Anharmonic zero-point energy of FSeBr

In dimensionless normal coordinates q ∈ ℝ³, without rotational and Coriolis terms, model FSeBr by H = Σωᵢ(pᵢ² + qᵢ²)/2 + V₃ + V₄ + 0.01Σqᵢ⁶, with pᵢ = −i∂ᵢ. In cm⁻¹, ω₁ = 647 (Se–F stretch), ω₂ = 304 (Se–Br stretch) and ω₃ = 177 (bend), and

V₃ = −35q₁³ + 6.3q₁²q₂ − 16q₁q₂q₃ + 17q₁q₃² − 11q₂³ − 5q₂²q₃ − 3.8q₃³,
V₄ = 2.6q₁⁴ − 0.6q₁²q₂² + 3.6q₁²q₂q₃ − 4.4q₁²q₃² + 0.56q₂⁴ + 0.35q₂²q₃² + 0.58q₃⁴.

These are the leading terms, rounded, of a fit to B3LYP/def2-TZVPP gradients, and the sextic wall is added by hand. Bound the lowest eigenvalue E. All claims are about this model, not about experiment.

Bounds, including any figure marked "at least", are rounded outwards (lower ones down, upper ones up), and the threshold for t is rounded up. Widths and percentages come from the printed numbers.

The wall is needed. Without it, the potential along q = t(1, 0, 1) is 412t² − 21.8t³ − 1.22t⁴, negative beyond t = 11.5, so a wave packet moved out there has arbitrarily low energy.

The harmonic ground state has energy 564, plus ¾(2.6 + 0.56 + 0.58) + ¼(−0.6 − 4.4 + 0.35) = 1.6425 from V₄ and 0.05625 from the wall. So E ≤ 565.69875. At second order, V₃'s mean slopes lower this by 44²/1294 + 13.35²/608 + 8.2²/354 = 1.979, and its three-quantum states by 0.708 (0.473 from q₁³). The result, 563.012, is no bound.

For polynomials Wᵢ(q), ‖(∂ᵢ + Wᵢ)ψ‖² ≥ 0 says that pᵢ² ≥ ∂ᵢWᵢ − Wᵢ². So E ≥ L if the potential plus Σωᵢ(∂ᵢWᵢ − Wᵢ²)/2 − L is a sum of squares. A semidefinite program finds W and a Gram matrix of size 20, which are then made exact and checked. The slack is the distance from L to the best upper bound, 563.055, relative to the 2.64 by which the harmonic state lies above that.

terms in Wᵢ | coefficients | L | slack | time
linear | 12 | 381.2 | 6890% | 100 ms
linear, and qᵢ², qᵢ³ | 18 | 530.9 | 1220% | 100 ms
any quadratic (without qᵢ³) | 30 | 478.2 | 3210% | 100 ms
cubic in qᵢ and one other mode | 48 | 556.9 | 233% | 200 ms
any cubic | 60 | 562.90 | 5.9% | 200 ms

Ritz's method gives E ≤ 563.740 with up to 2 quanta (10 states), 563.056 with up to 4 quanta (35 states) and 563.055 with up to 6 quanta (84 states). Up to 14 quanta change none of these digits.

The last certificate's largest terms are

W₁ ≈ q₁ − 0.054q₁² − 0.049 + 0.016q₃² − 0.012q₂q₃
W₂ ≈ q₂ − 0.036q₂² − 0.029 − 0.016q₁q₃ − 0.012q₂q₃
W₃ ≈ q₃ + 0.037q₁q₃ − 0.032 − 0.021q₃² − 0.017q₁q₂

To first order, −35q₁³ calls for 3·(−35)/1941 = −0.054 as the coefficient of q₁² in W₁; the optimum has −0.054. The dual program is a relaxation: it minimizes the energy over moments of q that obey just these inequalities. The next table gives the fall in L when one Wᵢ alone is kept linear, and uncertified moments for linear W / cubic W / the best Ritz state.

mode | loss | ⟨q⟩ | ⟨q²⟩ | ⟨q⁴⟩
1 (647) | 79 | 0.007 / 0.068 / 0.068 | 0.726 / 0.509 / 0.509 | 65.90 / 0.66 / 0.79
2 (304) | 19 | −0.021 / 0.043 / 0.043 | 0.769 / 0.504 / 0.503 | 27.54 / 0.75 / 0.76
3 (177) | 3.6 | 0.082 / 0.046 / 0.046 | 1.053 / 0.503 / 0.503 | 91.19 / 0.77 / 0.76

Of the first row's slack, the second row (one-mode terms) removes 82%, and the fourth (those and pairs of modes) 97%. For this model of FSeBr, 562.90 ≤ E ≤ 563.055, a width of 0.028% of E. The harmonic value 564 is too high by at least 0.94, and the second-order one is not excluded. With the wall raised from 0.01, the same methods give [563.03, 563.18] (width 0.15) at 0.03 and [563.30, 563.59] (width 0.29) at 0.1.

Gaps and ratios use the printed bounds unless stated. Intermediate decimals and uncertified values are each rounded from full precision. The final lower bound is the row 'any cubic', and needs its whole certificate, not just the terms printed.